Density-matrix bounds for the isocyanomethyl cation (H₂CNC⁺) as the C1–N bond stretches, (8e, 8o)

The model geometry is planar C2v, with these bond lengths in Å: C1–N 1.28; C2–N 1.22; C1–H1, C1–H2 1.10. Angles: C1–N–C2 180°, H1–C1–N 119°. From there C1–N is set to r = 1.1, 1.28, 1.5, 1.9, 2.2, 2.6 and 3.2 Å, the pieces moving rigidly. At each point H is the Coulomb Hamiltonian of 8 electrons in the 8 natural orbitals of a ¹A₁ CASSCF/def2-SVP solution, with 6 inner orbitals (5 a₁, 1 b₂) kept full. This finite model is defined by its integrals in double precision, and its lower bounds say nothing about the continuum.

Orbitals at 1.28 Å (C2v labels; main atomic weights):
1 (a₁): σ(C1–N); C1 2p 35%, N 2p 35%
2 (b₁): π(C–N); N 2p 65%, C1 2p 22%
3 (b₂): in-plane π(C2–N); N 2p 66%, C2 2p 31%
4 (a₁): on C2; C2 2s 68%, C2 2p 32%
5 (b₁): mixed π; C2 2p 86%
6 (b₂): in-plane π*(C2–N); C2 2p 66%, N 2p 30%
7 (b₁): π*(C1–N); C1 2p 62%, N 2p 26%, non-valence 10%
8 (a₁): σ*(C1–N); C1 2p 35%, N 2s 23%, C1 2s 21%

E(r) is H's lowest singlet eigenvalue, in millihartree (mEh) from −130.843 hartree. The correlation energy will mean its depth below the restricted Hartree–Fock solution of H that is reached from Φ, the closed-shell determinant of these orbitals with most weight in that state. How do the lower bounds hold up along this path, and do MP2 or coupled cluster fall below them?

Energy bounds are rounded outwards (lower ones down, upper ones up), and MP2, CCSD and CCSD(T) energies towards E. The bounds' gaps, and the percentages that follow, come from the printed numbers.

⟨H⟩ is linear in the one- and two-electron density matrices (the moments), so its minimum under conditions that every state obeys is a lower bound, here certified in interval arithmetic. The minimizing moments are called the optimum. With annihilators a, occupations n = a†a and their total N, ⟨B†B⟩ ≥ 0 for any linear combination B of monomials aa (D), a†a† (Q) or a†a (G). For aaa (T1) or a†aa (T2), the three-electron terms cancel in ⟨B†B + BB†⟩ ≥ 0. The moments are spin-invariant, and obey the sum rules ⟨X(N − 8)⟩ = ⟨XS_z⟩ = 0 for X = 1 or a†a.

Full CI gives the trial state Ψ (¹A₁), which is numerically exact, so the gaps below are the lower bounds' own slack.
r | natural occupations | weight of Φ | correlation energy | E ≤
1.1 Å | 1.99 1.96 1.95 1.93 0.08 0.06 0.03 0.01 | 0.92 | 105 | −46.031
1.28 Å | 1.98 1.95 1.95 1.94 0.07 0.06 0.03 0.02 | 0.91 | 116 | −116.914
1.5 Å | 1.97 1.94 1.94 1.94 0.07 0.06 0.04 0.03 | 0.90 | 130 | −85.505
1.9 Å | 1.94 1.93 1.90 1.89 0.14 0.08 0.08 0.04 | 0.84 | 167 | 22.34
2.2 Å | 1.94 1.91 1.90 1.63 0.41 0.10 0.10 0.01 | 0.72 | 219 | 54.84
2.6 Å | 1.96 1.91 1.90 1.35 0.68 0.11 0.10 0.00 | 0.59 | 283 | 65.80
3.2 Å | 1.96 1.90 1.90 1.14 0.88 0.10 0.10 0.00 | 0.49 | 337 | 74.39

Lower bounds, with each gap as a share of the correlation energy:
r | DQ | DQG | DQG+T1 | DQG+T1+T2
1.1 Å | −850 (766%) | −66.2 (19%) | −51.18 (4.9%) | −46.562 (0.51%)
1.28 Å | −1112 (858%) | −141.7 (21%) | −123.90 (6.0%) | −117.727 (0.70%)
1.5 Å | −1270 (911%) | −116.6 (24%) | −95.44 (7.6%) | −86.887 (1.1%)
1.9 Å | −1304 (794%) | −20.0 (25%) | 3.80 (11%) | 18.21 (2.5%)
2.2 Å | −904 (438%) | 23.7 (14%) | 41.97 (5.9%) | 52.05 (1.3%)
2.6 Å | −841 (320%) | 37.2 (10%) | 53.60 (4.3%) | 63.61 (0.77%)
3.2 Å | −753 (246%) | 46.1 (8.4%) | 62.76 (3.5%) | 72.35 (0.61%)
mean seconds | 0.05 | 0.09 | 0.2 | 1.3

Next is the DQG optimum, uncertified. An eigenvalue is the least value of a condition's mean square over B with coefficients of norm 1 (– if above −10⁻⁵).
r | DQG gap | largest difference from Ψ's occupations | T1 eigenvalue | T2 eigenvalue | gap closed by T1
1.1 Å | 20.169 | 0.017 | −0.023 | −0.035 | 74%
1.28 Å | 24.786 | 0.024 | −0.029 | −0.042 | 72%
1.5 Å | 31.095 | 0.039 | −0.032 | −0.047 | 68%
1.9 Å | 42.34 | 0.049 | −0.035 | −0.048 | 56%
2.2 Å | 31.14 | 0.035 | −0.033 | −0.042 | 59%
2.6 Å | 28.6 | 0.039 | −0.035 | −0.039 | 57%
3.2 Å | 28.29 | 0.049 | −0.036 | −0.037 | 59%

At 1.28 Å, Ψ has the leading weights |22220000⟩ 0.912, |22202000⟩ 0.027, |22020200⟩ 0.017 (digits are occupations of that point's natural orbitals, in order). The DQG optimum violates T1, for example on orbitals 2 [π(C–N)], 3 [in-plane π(C2–N)], 4 [on C2], 5 [mixed π] and 6 [in-plane π*(C2–N)]. Take B₁ = a₄↑a₃↓a₂↑ and B₂ = a₆↓a₅↑a₄↑ (braces are anticommutators).
rounded mean of | Ψ | DQG
{B₁†, B₁} = n₂↑n₃↓n₄↑ + (1−n₂↑)(1−n₃↓)(1−n₄↑) = 1 − n₂↑ − n₃↓ − n₄↑ + n₂↑n₃↓ + n₂↑n₄↑ + n₃↓n₄↑ | 0.924 | 0.948
{B₂†, B₂} = n₄↑n₅↑n₆↓ + (1−n₄↑)(1−n₅↑)(1−n₆↓) | 0.003 | −0.003
{B₁†, B₂} = [n₄↑ + (1−n₄↑)]a†₂↑a†₃↓a₆↓a₅↑ = a†₂↑a†₃↓a₆↓a₅↑ | −0.048 | −0.085
The last column's −0.003 for B₂ is already impossible, and the cross term makes it worse. For B = B₁ + 7B₂, ⟨B†B + BB†⟩ = 0.948 − 49×0.003 − 14×0.085 = −0.389, against 0.399 in Ψ. Alone, this 2×2 block gives E ≥ −140.5, closing 4.8% of the gap.

That optimum also violates T2, for example on orbitals 2 [π(C–N)], 3 [in-plane π(C2–N)], 4 [on C2], 5 [mixed π] and 6 [in-plane π*(C2–N)]. Take B₁ = a†₆↓a₄↓a₂↑ and B₂ = a†₃↓a₅↑a₄↓.
rounded mean of | Ψ | DQG
{B₁†, B₁} = n₂↑n₄↓(1−n₆↓) + (1−n₂↑)(1−n₄↓)n₆↓ = n₆↓ + n₂↑n₄↓ − n₂↑n₆↓ − n₄↓n₆↓ | 0.923 | 0.949
{B₂†, B₂} = (1−n₃↓)n₄↓n₅↑ + n₃↓(1−n₄↓)(1−n₅↑) | 0.006 | −0.002
{B₁†, B₂} = [n₄↓ + (1−n₄↓)]a†₂↑a†₃↓a₆↓a₅↑ = a†₂↑a†₃↓a₆↓a₅↑ | −0.048 | −0.085
The last column's −0.002 for B₂ is already impossible, and the cross term makes it worse. For B = B₁ + 7B₂, ⟨B†B + BB†⟩ = 0.949 − 49×0.002 − 14×0.085 = −0.339, against 0.545 in Ψ. Alone, this 2×2 block gives E ≥ −141.1, closing 2.4% of the gap.

At 1.9 Å, where the DQG gap is largest in mEh, Ψ has the leading weights |22220000⟩ 0.842, |22202000⟩ 0.020, |22111001⟩ 0.018. The DQG optimum violates T2, for example on orbitals 1 [σ(C1–N)], 2 [in-plane π(C2–N)], 5 [σ*(C1–N)] and 7 [in-plane π*(C2–N)]. Take B₁ = a†₅↓a₇↑a₁↑ and B₂ = a†₇↓a₇↑a₂↑.
rounded mean of | Ψ | DQG
{B₁†, B₁} = n₁↑(1−n₅↓)n₇↑ + (1−n₁↑)n₅↓(1−n₇↑) = n₅↓ − n₁↑n₅↓ + n₁↑n₇↑ − n₅↓n₇↑ | 0.034 | 0.028
{B₂†, B₂} = n₂↑n₇↑(1−n₇↓) + (1−n₂↑)(1−n₇↑)n₇↓ | 0.005 | −0.004
{B₁†, B₂} = −[n₇↑ + (1−n₇↑)]a†₁↑a†₇↓a₅↓a₂↑ = −a†₁↑a†₇↓a₅↓a₂↑ | 0.008 | 0.018
The last column's −0.004 for B₂ is already impossible, and the cross term makes it worse. For B = B₁ − 2B₂, ⟨B†B + BB†⟩ = 0.028 − 4×0.004 − 4×0.018 = −0.060, against 0.022 in Ψ. Alone, this 2×2 block gives E ≥ −18.7, closing 3.1% of the gap.

That optimum also violates T1, for example on orbitals 4 [σ(C1–N)], 5 [σ*(C1–N)] and 8 [C1 2pπ]. For B = a₈↑a₅↑a₄↑, {B†, B} = n₄↑n₅↑n₈↑ + (1−n₄↑)(1−n₅↑)(1−n₈↑) = 1 − n₄↑ − n₅↑ − n₈↑ + n₄↑n₅↑ + n₄↑n₈↑ + n₅↑n₈↑ has the mean 0.008 in Ψ, but −0.008 in that optimum. Alone, this inequality gives E ≥ −19.8, closing 0.5% of the gap.

At 3.2 Å, Ψ has the leading weights |22220000⟩ 0.494, |22202000⟩ 0.374, |21120110⟩ 0.013. The DQG optimum violates T2, for example on orbitals 2 [in-plane π(C2–N)], 6 [π*(C2–N)] and 7 [in-plane π*(C2–N)]. For B = a†₆↑a₇↑a₂↑, {B†, B} = n₂↑(1−n₆↑)n₇↑ + (1−n₂↑)n₆↑(1−n₇↑) = n₆↑ − n₂↑n₆↑ + n₂↑n₇↑ − n₆↑n₇↑ has the mean 0.011 in Ψ, but −0.010 in that optimum. Alone, this inequality, the better of two tried, gives E ≥ 46.9, closing 2.8% of the gap.

MP2, CCSD (iterated from the CISD amplitudes) and CCSD(T) are floating-point values for the same H, on the restricted Hartree–Fock solution that Φ relaxes to. A value below a lower bound is marked with the first rung that shows it. A ? means that the printed bounds do not decide. Unmarked values lie above E.
r | HOMO–LUMO gap (hartree) | MP2 | CCSD | CCSD(T)
1.1 Å | 0.66 | −17.4 | −43.6 | −45.25
1.28 Å | 0.63 | −89.4 | −113.4 | −115.84
1.5 Å | 0.58 | −58.4 | −80.5 | −84.01
1.9 Å | 0.46 | 60.5 | 32.1 | 25.0
2.2 Å | 0.37 | 125.7 | 75.8 | 54.57 ?
2.6 Å | 0.27 | 145.5 | 92.5 | 48.9 < DQG+T1
3.2 Å | 0.18 | 125.5 | 96.9 | 50.3 < DQG+T1
CCSD(T) is below this H's exact energy at 2.6 Å and 3.2 Å, at 3.2 Å by at least 72.35 − 50.3 = 22.05 mEh (6.5% of the correlation energy).

One point's lower bound and another's upper bound enclose E(3.2 Å) − E(1.28 Å), which the trial energies put at 191.304.
conditions | at least | at most | width over that
DQG | 46.1 − (−116.914) = 163.014 | 74.39 − (−141.7) = 216.09 | 28%
DQG+T1 | 62.76 − (−116.914) = 179.674 | 74.39 − (−123.90) = 198.29 | 9.7%
DQG+T1+T2 | 72.35 − (−116.914) = 189.264 | 74.39 − (−117.727) = 192.117 | 1.5%
DQG proves that 1.28 Å is the lowest of these points in this orbital space, whereas DQ cannot rule out 1.1 Å, 1.5 Å, 1.9 Å, 2.2 Å, 2.6 Å or 3.2 Å.